Where are the electrons of Fr³⁵⁺?

Fr³⁵⁺ (tellurium-like francium) has 52 electrons and a fixed nucleus, with H = Σᵢ(−½∇ᵢ² − 87/rᵢ) + W (continuum, nonrelativistic, atomic units), where W sums 1/rᵢⱼ over 1326 pairs. Let n count the electrons within R of the nucleus. Bound ⟨n⟩ in an exact ground state, of energy E, for R = 0.023, 0.079, 0.22, 0.44 and 0.6 bohr.

Bounds are rounded outwards (lower ones down, upper ones up). The gap and percentages come from the printed numbers.

The Hartree–Fock determinant [Kr] 4d¹⁰ 4f⁶ ⁷F gives E ≤ −21822. So for any number t, a lower bound L on H + tn gives, in the ground state, t⟨n⟩ ≥ L − E ≥ L + 21822. Smearing the 52 electrons to Gaussians of width s lowers their repulsion, and their difference from a screening charge (charges q shaped like exp(−r²/a²)) has a positive Coulomb energy. Dropping that square gives Onsager's inequality W ≥ Σᵢu(rᵢ) − D, with u(r) = maxₛ[Σq erf(r/√(a² + s²))/r − 1/(√(2π)s)] and D = ΣΣqq′/√(π(a² + a′²)). That leaves independent electrons, whose lowest levels we add up. At t = 0, (q, a) = (1.7, 0.017), (5.7, 0.047), (16.2, 0.12), (28.3, 0.31) gives D ≤ 5842.04 (the unrounded sum of self-energies near 67.8, 276, 872, 1031 and cross terms near 219, 256, 175, 808, 581, 1556). At a few radii, with one term for each Gaussian and the smeared electron's self-energy last, adding the terms as rounded:

r | best s | u(r) | screened charge 87 − ru
0.01 | 0.012 | 86 + 131 + 151 + 103 − 33 = 438 | 82.6
0.02 | 0.014 | 68 + 124 + 150 + 103 − 28 = 417 | 78.7
0.05 | 0.023 | 33.5 + 93.9 + 141.7 + 101.8 − 17.3 = 353.6 | 69.3
0.1 | 0.037 | 17.0 + 56.0 + 119.9 + 98.9 − 10.8 = 281.0 | 58.9
0.2 | 0.064 | 8.5 + 28.5 + 78.0 + 88.9 − 6.2 = 197.7 | 47.5
0.5 | 0.16 | 3.40 + 11.40 + 32.39 + 54.18 − 2.49 = 98.88 | 37.6
1 | 0.40 | 1.70 + 5.70 + 16.19 + 28.15 − 1.00 = 50.74 | 36.3

Lower bounds on the filled levels of −½∇² − 87/r + u are 1s² −3363.18, 2s² −621.36, 2p⁶ −603.36, 3s² −190.43, 3p⁶ −181.52, 3d¹⁰ −164.53, 4s² −78.27, 4p⁶ −74.14, 4d¹⁰ −66.43, 4f⁶ −56.14, so E ≥ −16307.04 − 5842.04 ≥ −22150. That gap, 328 or 1.5% of the upper bound's size, gets divided by t, so t can't be small, while a large t distorts the atom.

The term tn is a barrier of radius R for t > 0, which bounds the count from below, and a well for t < 0, which bounds it from above. The screening is refitted each time. The table has the best t tried from a round series, and, if that gives information, a smaller and a larger one.

R | t | L | count
0.023 | 700 | −20814 | ≥ 1.4
0.023 | 1500 | −19437 | ≥ 1.5
0.023 | 3000 | −17366 | ≥ 1.4
0.023 | −700 | −23618 | ≤ 2.6
0.023 | −1500 | −25486 | ≤ 2.5
0.023 | −3000 | −29762 | ≤ 2.7
0.079 | 150 | −20710 | ≥ 7.4
0.079 | 300 | −19408 | ≥ 8.0
0.079 | 700 | −16831 | ≥ 7.1
0.079 | −150 | −23739 | ≤ 12.8
0.079 | −300 | −25506 | ≤ 12.3
0.079 | −700 | −31229 | ≤ 13.5
0.22 | 50 | −20781 | ≥ 20.8
0.22 | 100 | −19511 | ≥ 23.1
0.22 | 200 | −17568 | ≥ 21.2
0.22 | −30 | −23019 | ≤ 39.9
0.22 | −70 | −24249 | ≤ 34.7
0.22 | −150 | −27163 | ≤ 35.7
0.44 | 20 | −21259 | ≥ 28.1
0.44 | 50 | −20105 | ≥ 34.3
0.44 | 100 | −18538 | ≥ 32.8
0.44 | −200 | −32236 | ≤ 52.1 (no information)
0.44 | −500 | −47755 | ≤ 51.9
0.44 | −1000 | −73707 | ≤ 51.9
0.6 | 20 | −21137 | ≥ 34.2
0.6 | 50 | −19803 | ≥ 40.3
0.6 | 100 | −18197 | ≥ 36.2
0.6 | −700 | −58493 | ≤ 52.4 (no information)

For the barrier of height 50 and radius 0.44, (q, a) = (1.8, 0.017), (5.3, 0.048), (17.7, 0.12), (27.4, 0.47) gives D ≤ 4908.66 and, per electron, the lower bounds 1s² −3342.83, 2s² −598.83, 2p⁶ −581.44, 3s² −162.93, 3p⁶ −154.51, 3d¹⁰ −138.62, 4s² −60.27, 4p⁶ −56.45, 4d¹⁰ −49.15, 4f⁶ −38.95, so H + tn ≥ −15195.52 − 4908.66 ≥ −20105. Hence ⟨n⟩ ≥ (−20105 + 21822)/50 ≥ 34.3. Keeping the screening of t = 0 would give only 32.3.

For the well of depth 500 and radius 0.44, (q, a) = (1.5, 0.016), (4.6, 0.042), (11, 0.094), (34.9, 0.23) gives D ≤ 6580.80 and, per electron, the lower bounds 1s² −3837.84, 2s² −1099.45, 2p⁶ −1080.74, 3s² −674.91, 3p⁶ −665.47, 3d¹⁰ −647.20, 4s² −548.90, 4p⁶ −545.84, 4d¹⁰ −540.92, 4f⁶ −536.30, so H + tn ≥ −41173.50 − 6580.80 ≥ −47755. Hence ⟨n⟩ ≤ (−47755 + 21822)/(−500) ≤ 51.9.

Taking the best rows, and that the count lies between 0 and 52:

R | subshells with ⟨r⟩ < R | determinant's count | certified count | enclosed charge 87 − ⟨n⟩
0.023 | 1s | 2.0 | 1.5 to 2.5 | 84.5 to 85.5
0.079 | 1s 2s 2p | 10.0 | 8.0 to 12.3 | 74.7 to 79.0
0.22 | 1s 2s 2p 3s 3p 3d | 28.0 | 23.1 to 34.7 | 52.3 to 63.9
0.44 | 1s 2s 2p 3s 3p 3d 4s 4p 4d 4f | 45.9 | 34.3 to 51.9 | 35.1 to 52.7
0.6 | 1s 2s 2p 3s 3p 3d 4s 4p 4d 4f | 51.0 | 40.3 to 52.0 | 35.0 to 46.7

The intervals span 50%, 43%, 41%, 38% and 23% of the determinant's counts. On average at most 11.7 electrons lie beyond 0.6 bohr.